Slowest relaxation of a stirred mixture of 3 species

N particles react by
2A ⇌ A + B, k = 1 forward, 3 back
2A ⇌ A + C, k = 1 forward, 3 back
2A ⇌ 2B, k = 2 forward, 18 back
2A ⇌ B + C, k = 1 forward, 9 back
A + C ⇌ B + C, k = 2 forward, 6 back
2B ⇌ 2C, k = 2 forward, 2 back
at rates k·nn′/N, or k·n(n − 1)/N for like reactants. Bound the master equation's least nonzero decay rate Δ, over all compositions, as N → ∞.

All bounds are rounded outwards (lower ones down, upper ones up). The percentage width comes from the printed bounds.

Write dp/dt = −Hp/N. Detailed balance holds at A:B:C = 3:1:1, so H is similar to a sum of positive terms hᵢⱼ, one for each pair of particles. Two particles: H = [[10,−3,−3,−36,−9,0], [−2,3,0,0,0,0], [−2,0,5,0,−6,0], [−4,0,0,40,0,−4], [−2,0,−2,0,15,0], [0,0,0,−4,0,4]] on AA,AB,AC,BB,BC,CC. So a pair term has norm at most 44.654.

Upper bounds. The fractions obey a′ = −8a² + 3ab + ac + 36b² + 24bc, b′ = 6a² − 3ab + 2ac − 40b² − 15bc + 4c², c′ = 2a² − 3ac + 4b² − 9bc − 4c². Near an equilibrium, linear observables are eigenfunctions up to an error of order 1/√N, so each nonzero eigenvalue x of the linearized dynamics is at least Δ. Its matrix is minus the Jacobian. For example, by composition A:B:C,
3:1:1 has [[44,−105,−27], [−35,104,1], [−9,1,26]]/5, x(5x² − 174x + 901) = 0, so Δ ≤ (87 − 2√766)/5 ≤ 6.3294.

Lower bounds. H² sums products of pair terms that coincide (≥ 0), share one particle (T) or are disjoint (R ≥ 0). If T + tR ≥ κH for n particles and some fixed t, averaging over the n-subsets of N particles gives T + tR(n − 3)/(N − 3) ≥ κH(N − 2)/(n − 2). For large N the left side is at most H², so Δ ≥ κ/(n − 2). For n = 3, κ is the least generalized eigenvalue away from the zero mode. On the class of connected states on which H acts:
AAA,AAB,AAC,ABB,ABC,ACC,BBB,BBC,BCC,CCC: H = [[30,−6,−6,−36,−9,0,0,0,0,0], [−6,16,0,−6,−3,0,−108,−18,0,0], [−6,0,20,0,−9,−6,0,−36,−18,0], [−12,−2,0,46,0,−4,0,0,0,0], [−6,−2,−6,0,23,0,0,−12,0,0], [0,0,−2,−4,0,14,0,0,−12,0], [0,−4,0,0,0,0,120,0,−4,0], [0,−2,−4,0,−2,0,0,70,0,−12], [0,0,−2,0,0,−4,−12,0,34,0], [0,0,0,0,0,0,0,−4,0,12]], T = [[636,−108,−192,−900,−198,36,648,432,108,0], [−108,474,114,−150,−18,24,−9288,−1098,288,216], [−192,114,322,168,−120,−78,216,−1332,−486,0], [−300,−50,56,786,72,−64,0,0,48,0], [−132,−12,−80,144,354,24,0,−732,72,144], [12,8,−26,−64,12,154,144,0,−336,0], [24,−344,8,0,0,16,9600,0,−440,0], [48,−122,−148,0,−122,0,0,2882,0,−456], [12,32,−54,16,12,−112,−1320,0,746,0], [0,8,0,0,8,0,0,−152,0,96]], κ = 0.6206
So Δ ≥ 0.620.

Lower bounds on Δ as n grows. Knabe's version uses only the n-particle gap ε and the pair term's norm, and the other columns are κ/(n − 2):
n | largest matrix | gap ε of H ≥ | Knabe (ε − 44.654)/(n − 2) | t = 0 | t = 1 | t = 100 | seconds
3 | 10 | 10.4 | none | 0.620 | 0.620 | 0.620 | 0.02
4 | 15 | 17.4 | none | 2.47 | 3.30 | 6.15 | 0.03
5 | 21 | 24.04 | none | 3.32 | 4.33 | 6.266 | 0.03
7 | 36 | 36.92 | none | 4.19 | 5.18 | 6.301 | 0.03
10 | 66 | 56.02 | 1.42 | 4.80 | 5.64 | 6.314 | 0.04
15 | 136 | 87.72 | 3.31 | 5.24 | 5.91 | 6.3206 | 0.08
25 | 351 | 151 | 4.62 | 5.58 | 6.10 | 6.3245 | 0.6

So 6.3245 ≤ Δ ≤ 6.3294, a width of 0.077% of the upper bound. A worst state (uncertified) at n = 25, t = 100 has mean composition 58:20:22%, against 60:20:20% for the best equilibrium above.